Extended Bose–Hubbard model on the two-leg ladder at fixed chemical potential: moment bootstrap

Each site of the infinite two-leg ladder holds any number of bosons, n = b†b. A site has 2 leg bonds and 1 rung bond.
H = −Σ_leg (b_i†b_j + h.c.) − 2 Σ_rung (b_i†b_j + h.c.) + Σ_leg n_i n_j + 2 Σ_rung n_i n_j + 2 Σ n_i(n_i − 1) − (5/2) Σ n_i.
Bound e, the lowest energy per site over all particle numbers.

Bounds and proved ranges are rounded outwards (lower ends down, upper ends up). Gaps come from the rounded bounds.

For a first lower bound, dropping (b_i − b_j)†(b_i − b_j) ≥ 0 and n_i n_j ≥ 0 from every bond leaves 2n(n − 1) − (13/2)n on each site. For n = 0, 1, 2, … this convex function starts 0, −13/2, −9, −15/2, −2, so e ≥ −9.

Trial states give the upper bounds −3.034 from a mean-field product with ⟨n⟩ = 0.91 and |⟨b⟩| = 0.92; −3.318 from a product of clusters of 4 sites; −3.327, −3.409, −3.425 and −3.426 from matrix-product states of bond dimension 2, 4, 8 and 12.

The bootstrap works with the moments of a large periodic lattice's ground state, which stays a ground state when averaged over the space group, complex conjugation and the global phase. Let 1 be a neighbour of site 0 across a leg bond and 2 be a neighbour across a rung bond, and average over the choices. Then
e = −(5/2)⟨n⟩ + 2⟨b†²b²⟩ − 2⟨b₀†b₁⟩ − 2⟨b₀†b₂⟩ + ⟨n₀n₁⟩ + ⟨n₀n₂⟩.
Minimizing this under constraints that the ground state obeys gives a lower bound. For any operators O, the matrix ⟨O†O′⟩ is positive (positivity), and ⟨[H, O]⟩ = 0 (stationarity). As no O can lower the energy, the matrix G(O, O′) = ½⟨O†[H, O′] + O′†[H, O]⟩ is positive too (stability). For example,
G(b, b) = (5/2)⟨n⟩ − 4⟨b†²b²⟩ + 2⟨b₀†b₁⟩ + 2⟨b₀†b₂⟩ − 2⟨n₀n₁⟩ − 2⟨n₀n₂⟩
G(b†, b†) = −5/2 + (19/2)⟨n⟩ + 4⟨b†²b²⟩ − 2⟨b₀†b₁⟩ − 2⟨b₀†b₂⟩ + 2⟨n₀n₁⟩ + 2⟨n₀n₂⟩
G(n, n) = 2⟨b₀†b₁⟩ + 2⟨b₀†b₂⟩
G(b², b²) = ⟨b†²b²⟩ − 8⟨b†³b³⟩ + 4⟨b₀†²b₀b₁⟩ + 4⟨b₀†²b₀b₂⟩ − 4⟨b₀†²b₁†b₀²b₁⟩ − 4⟨b₀†²b₂†b₀²b₂⟩
G(b†b², b†b²) = −(3/2)⟨b†²b²⟩ − (19/2)⟨b†³b³⟩ − 4⟨b†⁴b⁴⟩ + 4⟨b₀†²b₀b₁⟩ + 4⟨b₀†²b₀b₂⟩ − 2⟨b₀†²b₁†b₀²b₁⟩ − 2⟨b₀†²b₂†b₀²b₂⟩ + 2⟨b₀†³b₀²b₁⟩ + 2⟨b₀†³b₀²b₂⟩ − 2⟨b₀†³b₁†b₀³b₁⟩ − 2⟨b₀†³b₂†b₀³b₂⟩
G(b†², b†²) = −2 + 60⟨n⟩ + 47⟨b†²b²⟩ + 8⟨b†³b³⟩ − 8⟨b₀†b₁⟩ − 8⟨b₀†b₂⟩ + 16⟨n₀n₁⟩ + 16⟨n₀n₂⟩ − 4⟨b₀†²b₀b₁⟩ − 4⟨b₀†²b₀b₂⟩ + 4⟨b₀†²b₁†b₀²b₁⟩ + 4⟨b₀†²b₂†b₀²b₂⟩
G(b, b†b²) = −(3/2)⟨b†²b²⟩ − 4⟨b†³b³⟩ + 2⟨b₀†²b₀b₁⟩ + 2⟨b₀†²b₀b₂⟩ − 2⟨b₀†²b₁†b₀²b₁⟩ − 2⟨b₀†²b₂†b₀²b₂⟩

The first rung is positivity for the operators 1, b₀², b₀³, and b, b† and n on site 0 and its 3 neighbours. Later rungs add stationarity and stability, which grow with the moments in use, and these groups of operators with their adjoints (not counting any that the first rung has):
hops (6 operators): b_i†b_j, n_j on bonds at site 0
far (48 operators): b within seven steps
two-step (14 operators): b_i†b_k for two-step paths that contain site 0
cubics (32 operators): b_i, n_i b_i, n_i b_j, b_i†b_j² on the hops' bonds
pairs (13 operators): b_i², b_i b_j there
quartics (19 operators): b_i†²b_i², b_i†²b_i b_j, n_i n_j there
integers: ⟨O†(n₀ − m)(n₀ − m − 1)O′⟩ is positive, for m = 0…3 and O of degree 2 or less
Each dual certificate is checked in interval arithmetic. Its residual is controlled by a priori bounds ⟨b†ᵏbᵏ⟩ ≤ 2.7, 4.3, 6.0, 9.3, … for k = 1, 2, …, which follow from G(bᵏ, bᵏ) ≥ 0.

Each row keeps the earlier constraints. Where there was a choice, the first column shows the gap that each candidate would leave, and the best was taken. Gaps to −3.426 are relative to the size of the best trial state's hopping energy, which is 3.59.
gap if added | added | moments | largest matrix | e ≥ | gap | seconds (other candidates excluded)
– | first rung | 11 | 5 | −4.516 | 30% | 0.03
– | stationarity and stability | 25 | 5 | −4.516 | 30% | 0.03
hops 9.2%, far 30%, two-step 30%, cubics 17%, pairs 30%, quartics 30%, integers 30% | hops | 87 | 11 | −3.756 | 9.2% | 0.05
far 9.1%, two-step 6.1%, cubics 7.7%, pairs 8.1%, quartics 7.4%, integers 9.2% | two-step | 103 | 25 | −3.646 | 6.1% | 0.07
far 5.8%, cubics 5.3%, pairs 4.7%, quartics 4.3%, integers 6.1% | quartics | 236 | 44 | −3.582 | 4.3% | 0.1
far 4.0%, cubics 3.7%, pairs 4.1%, integers 4.3% | cubics | 505 | 44 | −3.560 | 3.7% | 0.4
far 2.3%, pairs 3.7%, integers 3.7% | far | 1394 | 44 | −3.510 | 2.3% | 4
pairs 2.3%, integers 2.3% | integers | 1401 | 44 | −3.509 | 2.3% | 4
– | pairs | 1401 | 44 | −3.508 | 2.3% | 7
The last rung has 127 stationarity equations. Its gap is 4.3% without stability, 4.1% without hops, 3.7% without cubics, 3.7% without two-step, 3.7% without far, 3.4% without quartics, 2.6% without stationarity and still 2.3% without integers or without pairs.

Some optimal moments of the first and last rungs follow. They are uncertified, and quantities at an optimum use their unrounded values. Extremizing a moment on the last rung, with the energy held below the best trial state's, proves a range for it. A dash marks a first-rung moment that isn't in e, or a range that wasn't calculated.
moment | first rung | last rung | proved range
⟨n⟩ | 1.06 | 0.97 | 0.87 to 1.06
⟨b†²b²⟩ | 43.99 | 0.52 | 0.38 to 0.68
⟨b₀†b₁⟩ | 1.06 | 0.87 | 0.73 to 0.96
⟨b₀†b₂⟩ | 1.063 | 0.941 | –
⟨n₀n₁⟩ | −42.793 | 0.797 | –
⟨b†³b³⟩ | – | 0.145 | –
At the last optimum, G(b, b†b²)² ≤ G(b, b) G(b†b², b†b²) reads 0.158² ≤ 0.976 × 1.88. The bounds leave open whether the density is exactly 1. In all, −3.508 ≤ e ≤ −3.426. Fitted to the last rung's moments, the operator A ≈ b₀ − 0.006n₀b₀ − 0.35 Σ_leg b_j − 0.81 Σ_rung b_j + 0.023n₀ Σ_leg b_j + 0.32n₀ Σ_rung b_j + 0.089 Σ_leg n_j b_j + 0.17 Σ_rung n_j b_j has ⟨A†A⟩ = 0.0068 before rounding, against 0.97 for its first term alone, so its square is a nearly tight constraint.

With stationarity, stability, hops, two-step and quartics added, at other chemical potentials:
coefficient of Σ n | e ≥ | trial state's e | ⟨n⟩
−1/2 | −1.90 | −1.76 | 0.52 to 0.84
−3/2 | −2.68 | −2.52 | 0.65 to 0.97
−7/2 | −4.63 | −4.45 | 0.90 to 1.23
−9/2 | −5.80 | −5.61 | 1.03 to 1.36